Zero-point energy of ²⁰⁵Tl⁸⁰Se from local energies

The ²Σ⁺ state of ²⁰⁵Tl⁸⁰Se, not rotating and with electron spin ignored, is modelled in cm⁻¹ on the whole line by

H = −0.6597 d²/dx² + V, V = 14680y² + 300y³ + 2400y⁴, y = 1 − e⁻ˣ < 1.

Here x = 1.5(r − 2.514) for a bond length r in Å, and the reduced mass 57.499 u gives the kinetic coefficient K = 0.6597. V was fitted to CCSD(T)/def2-TZVPP energies from 2.33 to 2.83 Å (rms error 0.7 cm⁻¹ about its unrounded minimum) and made to keep a single well outside that range; the rounded numbers define H.

Enclose the lowest eigenvalue E₀, and test the spectroscopic formulas for ²⁰⁵Tl⁸⁰Se against it. All claims are about this model, not about experiment.

Bounds, including any figure marked "at least", are rounded outwards (lower ones down, upper ones up). Slacks and percentages come from the printed numbers.

Expanding, V = 14680(x² − 0.9796x³ + 0.7162x⁴ + …). Perturbation theory then gives levels Y₀₀ + ωₑ(v + ½) − ωₑxₑ(v + ½)², with ωₑ = 2√(0.6597·14680) = 196.818658, ωₑxₑ = 0.478215 and Dunham's constant Y₀₀ = 0.038699.

A Morse curve D(y − η)² has levels (2v + 1)√(KD)(1 − η) − K(v + ½)². With D = 14687.7 and η = −3.7×10⁻⁵, V minus that curve is about −2.011×10⁻⁵ − 1.087y − 7.7y² + 300y³ + 2400y⁴, which is at least −0.032 (lowest at y = 0.036). So

E₀ ≥ √(0.6597·14687.7)·1.000037 − 0.6597/4 − 0.032 ≥ 98.241.

For A = d/dx + W(y), H = K A†A + U with U = V − KW² + K(1 − y)dW/dy, so E₀ ≥ min U. A linear W repeats the Morse comparison. A term wy² in W would cancel the 300y³ at w ≈ 1.52, and keeps U bounded below for |w| < √(2400/0.6597) = 60.3. Take

W = −0.4898 + 149.25y + 1.52y²,
U ≈ 98.302 − 0.003101y − 16.21y² + 0.6809y³ + 2398y⁴.

U has minima 98.2746 at y = −0.058 and 98.2745 at y = 0.058, so E₀ ≥ 98.274. That removes 38% of the Morse bound's slack. It is still 0.054 under the best upper bound below, 98.32816065. In an uncertified grid solution the discarded K⟨A†A⟩ accounts for 8.1×10⁻⁵ cm⁻¹, and the rest is the mean of U above the bound.

From above, take φ = exp(−148.91x − 149.4e⁻ˣ). Integrating by parts, 298.8⟨yⁿ⁺¹⟩ = (0.98 − n)⟨yⁿ⟩ + n⟨yⁿ⁻¹⟩, so ⟨y⟩ = 0.003280, ⟨y²⟩ = 0.00334650068, ⟨y³⟩ = 1.0529×10⁻⁵ and ⟨y⁴⟩ = 3.35282×10⁻⁵. The kinetic energy is 0.6597·148.91/2, and

E₀ ≤ ⟨H⟩ ≈ 49.1179635 + 49.1266300 + 0.0031588 + 0.0804677, at most 98.328221.

The local energy Hφ/φ ≈ 98.4008 − 1.971y − 44.74y² + 300y³ + 2400y⁴ has variance σ² = 0.032181. Also V ≥ 14700y² − 0.4, which puts E₁ above 293.5. Temple's inequality, E₀ ≥ ⟨H⟩ − σ²/(E₁ − ⟨H⟩), then lowers ⟨H⟩ by 0.032181/(293.5 − 98.328221) ≈ 0.0001649, to E₀ ≥ 98.328055.

Now multiply φ by a polynomial F(y). Any positive ψ gives Barta's bound E₀ ≥ min Hψ/ψ, which is the factorization with W = −ψ′/ψ; a linear program chooses F for it. Temple's bound uses the F of lowest energy (Ritz's). Each slack is the distance below 98.32816065, relative to the anharmonic shift |E₀ − ωₑ/2| = 0.0812.

degree ≤ | Barta | slack | Temple | slack | Ritz (upper) | time
0 | 97.891 | 538% | 98.328055 | 0.13% | 98.328221 | 100 ms
2 | 98.248 | 99% | 98.32805 | 0.14% | 98.328209 | 400 ms
4 | 98.268 | 74% | 98.3281592 | 0.0018% | 98.32816099 | 400 ms
6 | 98.3260 | 2.7% | 98.32816064 | 1.2×10⁻⁵% | 98.32816065 | 700 ms
8 | 98.328118 | 0.053% | 98.32816064 | 1.2×10⁻⁵% | 98.32816065 | 2.5 s

Barta's certificate for degree ≤ 6 is F = 1 + 0.00038y + 0.05657y² − 0.445y³ − 3.399y⁴ − 2.2y⁵ + 5.31y⁶. Its local energy dips to 98.32654 at y = −0.113, 98.32608 at y = −0.009, 98.32608 at y = 0.087, 455 at y = 0.850 and 2533 at y = 0.945, while φ has an rms width of 0.058 in y. Sturm's theorem shows that neither F nor (H − 98.326)(Fφ)/φ has a root with y ≤ 1.

Barta's bound passes Temple's for φ alone at degree 8. For ²⁰⁵Tl⁸⁰Se the best enclosure is 98.32816064 ≤ E₀ ≤ 98.32816065 cm⁻¹. Hence ωₑ/2 = 98.4093 is too high by at least 0.081, ωₑ/2 − ωₑxₑ/4 = 98.2898 is too low by at least 0.038 and ωₑ/2 − ωₑxₑ/4 + Y₀₀ = 98.328474 is too high by at least 0.00031.

Gaps and ratios use the printed bounds unless stated. Intermediate decimals and uncertified values are each rounded from full precision. The final lower bound is the table's at degree 6, and the worked certificates are lower rungs.